Heat-bath dynamics of an Ising chain with a three-spin coupling

Each site of an infinite chain has a spin + or −. A configuration's weight has a factor 3/2 for each triple of consecutive spins whose product is + and 1/2 for each pair of equal neighbours. At rate 1 each site is redrawn given all the others. Bound the generator's gap Δ in equilibrium.

All bounds are rounded outwards (lower ones down, upper ones up), and net rates are rounded down. The percentage width comes from the printed bounds, as does the percentage after “at least”, which is rounded down.

Minus the generator is H = Σhᵢ, with projectors hᵢ = 1 − (conditional average over site i). In each context, with a dot for that site, the odds of +:− are
27:32 in ++·++
3:8 in ++·+− −+·++
2:3 in ++·−+ +−·++ −+·−− −−·+−
3:2 in ++·−− −−·++
8:27 in +−·+− −+·−+
8:3 in +−·−+
6:1 in +−·−− −−·−+
1:6 in −+·+−
27:2 in −−·−−

Path coupling gives Δ ≥ κ if a one-site difference between two copies always heals faster, by κ, than it spreads. It spreads to a neighbour at the difference of that neighbour's two flip rates. The worst contexts, one for each net rate:
context | healing rate | spreading rates at offsets −2,−1,1,2 | net
+−−−·−−+− | 1 | 10/77, 77/145, 22/35, 6/35 | −0.461
++−−·−−−+ | 1 | 1/5, 22/35, 77/145, 10/77 | −0.490
−+−−·−−+− | 1 | 6/35, 22/35, 22/35, 6/35 | −3/5
++−−·−−+− | 1 | 1/5, 22/35, 22/35, 6/35 | −22/35
++−−·−−++ | 1 | 1/5, 22/35, 22/35, 1/5 | −23/35
So it fails.

H² is H plus anticommutators, and only nearby ones can be negative. They obey {hᵢ,hⱼ} ≥ −c(hᵢ + hⱼ), with c the largest canonical correlation below 1 between the two sites, given the rest. The leading cases at each distance, one for each nonzero value:
context | joint weights | c²
++··++ | [[27,32], [32,48]] | 272²/(59·80·59·80) = 289/87025
++··−+ | [[6,9], [16,6]] | 108²/(15·22·22·15) = 324/3025
++··−− | [[9,6], [24,4]] | 108²/(15·28·33·10) = 162/1925
+−··−+ | [[16,54], [54,9]] | 2772²/(70·63·70·63) = 484/1225
+−··−− | [[8,12], [27,2]] | 308²/(20·29·35·14) = 242/725
−+··−− | [[3,2], [18,3]] | 27²/(5·21·21·5) = 81/1225
−−··−− | [[18,27], [27,2]] | 693²/(45·29·45·29) = 5929/21025
++·+·++ | [[81,96], [96,256]] | 11520²/(177·352·177·352) = 0.0342
++·+·−+ | [[54,81], [64,216]] | 6480²/(135·280·118·297) = 0.0317
++·+·−− | [[27,18], [32,48]] | 720²/(45·80·59·66) = 24/649
++·−·++ | [[2,3], [3,2]] | 5²/(5·5·5·5) = 1/25
++·−·+− | [[8,27], [12,18]] | 180²/(35·30·20·45) = 6/175
++·−·−+ | [[8,3], [12,2]] | 20²/(11·14·20·5) = 2/77
+−·+·−+ | [[16,24], [24,81]] | 720²/(40·105·40·105) = 36/1225
So c ≤ 22/35 and 1/5 at distances 1 and 2: H² ≥ (1 − 2Σc)H has coefficient −23/35 and fails.

The transfer matrix on ++, +−, −+, −− is [[3,4,0,0], [0,0,4,3], [2,6,0,0], [0,0,6,2]]/4. From 64x⁴ − 80x³ − 72x² − 20x + 25 = 0 its top eigenvalue is 1.879, with left vector (1, 2.335, 2.257, 1.270) and right (1, 1.129, 1.167, 1.270). Unrounded, these give P(+++) = 0.0507, P(++−) = 0.0762, P(+−+) = 0.1840, P(+−−) = 0.1502, P(−++) = 0.0762, P(−+−) = 0.2580, P(−−+) = 0.1502, P(−−−) = 0.0545.

Upper bounds. A test function Σₓe^(ikx)uₓ gives Δ ≤ f/S, its Dirichlet form over its variance, per site. Below, [w] is 1 where the string w occurs and 0 elsewhere. For u = spin at k = π, f sums probability × rate × |change|² over one direction of each move that contributes: ++(−→+)++ 0.009569 × 27/59 × 4; ++(−→+)+− 0.03240 × 3/11 × 4; ++(−→+)−+ 0.02513 × 2/5 × 4; ++(−→+)−− 0.009116 × 3/5 × 4; −+(−→+)++ 0.03240 × 3/11 × 4; −+(−→+)+− 0.1097 × 1/7 × 4; −+(−→+)−+ 0.08509 × 8/35 × 4; −+(−→+)−− 0.03086 × 2/5 × 4; +−(−→+)++ 0.02513 × 2/5 × 4; +−(−→+)+− 0.08509 × 8/35 × 4; +−(−→+)−+ 0.02934 × 8/11 × 4; +−(−→+)−− 0.01064 × 6/7 × 4; −−(−→+)++ 0.009116 × 3/5 × 4; −−(−→+)+− 0.03086 × 2/5 × 4; −−(−→+)−+ 0.01064 × 6/7 × 4; −−(−→+)−− 0.003859 × 27/29 × 4. S is the Fourier sum of the covariances at all distances, and both come from unrounded values. The best few distinct bounds from each length of string, with k the best multiple of π/2 or π/3 for each u:
u | mean | covariance at distance 0, 1, … | k | S | f | Δ ≤
spin | −0.0778 | 0.994, −0.343, 0.0883 | π | 1.795 | 0.7021 | 0.392
[+−] | 0.334 | 0.223, −0.112, 0.0304 | π | 0.497 | 0.270 | 0.544
[−−] | 0.205 | 0.163, 0.0126, −0.0274 | 2π/3 | 0.2104 | 0.1378 | 0.655
[+−+] | 0.184 | 0.150, −0.0339, 0.0444 | π | 0.35388 | 0.20030 | 0.567
[−+−] | 0.258 | 0.191, −0.0666, 0.0431 | π | 0.402 | 0.187 | 0.466
[+−−+] | 0.110 | 0.0981, −0.0121, −0.0121, 0.0159 | 2π/3 | 0.160 | 0.108 | 0.675
Optimizing u on 3, 4, 5, 7, 9 sites (4, 8, 16, 64, 256 parameters, 0.8 s) gives Δ ≤ 0.38268, 0.38242, 0.38238, 0.38238, 0.38238 at k = 43π/48, 7π/8, 7π/8, 7π/8, 7π/8.

Lower bounds. Let εₘ be the least nonzero level of m consecutive terms with the worst fixed boundary. Terms more than 2 apart commute, so their products are ≥ 0, and ‖h‖ ≤ 1. Squaring the block and adding its translates, as Knabe did, then gives Δ ≥ (mεₘ − 2²)/(m − 2), which no length below makes positive. A semidefinite program also finds a γ for which H² − γH splits into positive m-term pieces and positive distant products, so Δ ≥ γ.
m | largest matrix | εₘ ≥ | that boundary | unknowns in the program | γ | seconds
3 | 8 | 0.3602 | +−…−+ | 96 | 0.3793 | 0.1
4 | 16 | 0.3628 | +−…−+ | 448 | 0.38184 | 0.2
5 | 32 | 0.3659 | +−…−+ | 1920 | 0.38223 | 2
6 | 64 | 0.3695 | +−…−+ | – | not run | 0.06
7 | 128 | 0.3720 | +−…−+ | – | not run | 0.2
8 | 256 | 0.3739 | +−…−+ | – | not run | 0.8

So 0.38223 ≤ Δ ≤ 0.38238, a width of 0.039% of the upper bound. The level ε₈ ≤ 0.3740, with 8, 14, 14, 14, 14, 14, 14, 8% of its energy on successive terms, lies at least 2.1% below Δ: the ends put it inside the bulk gap.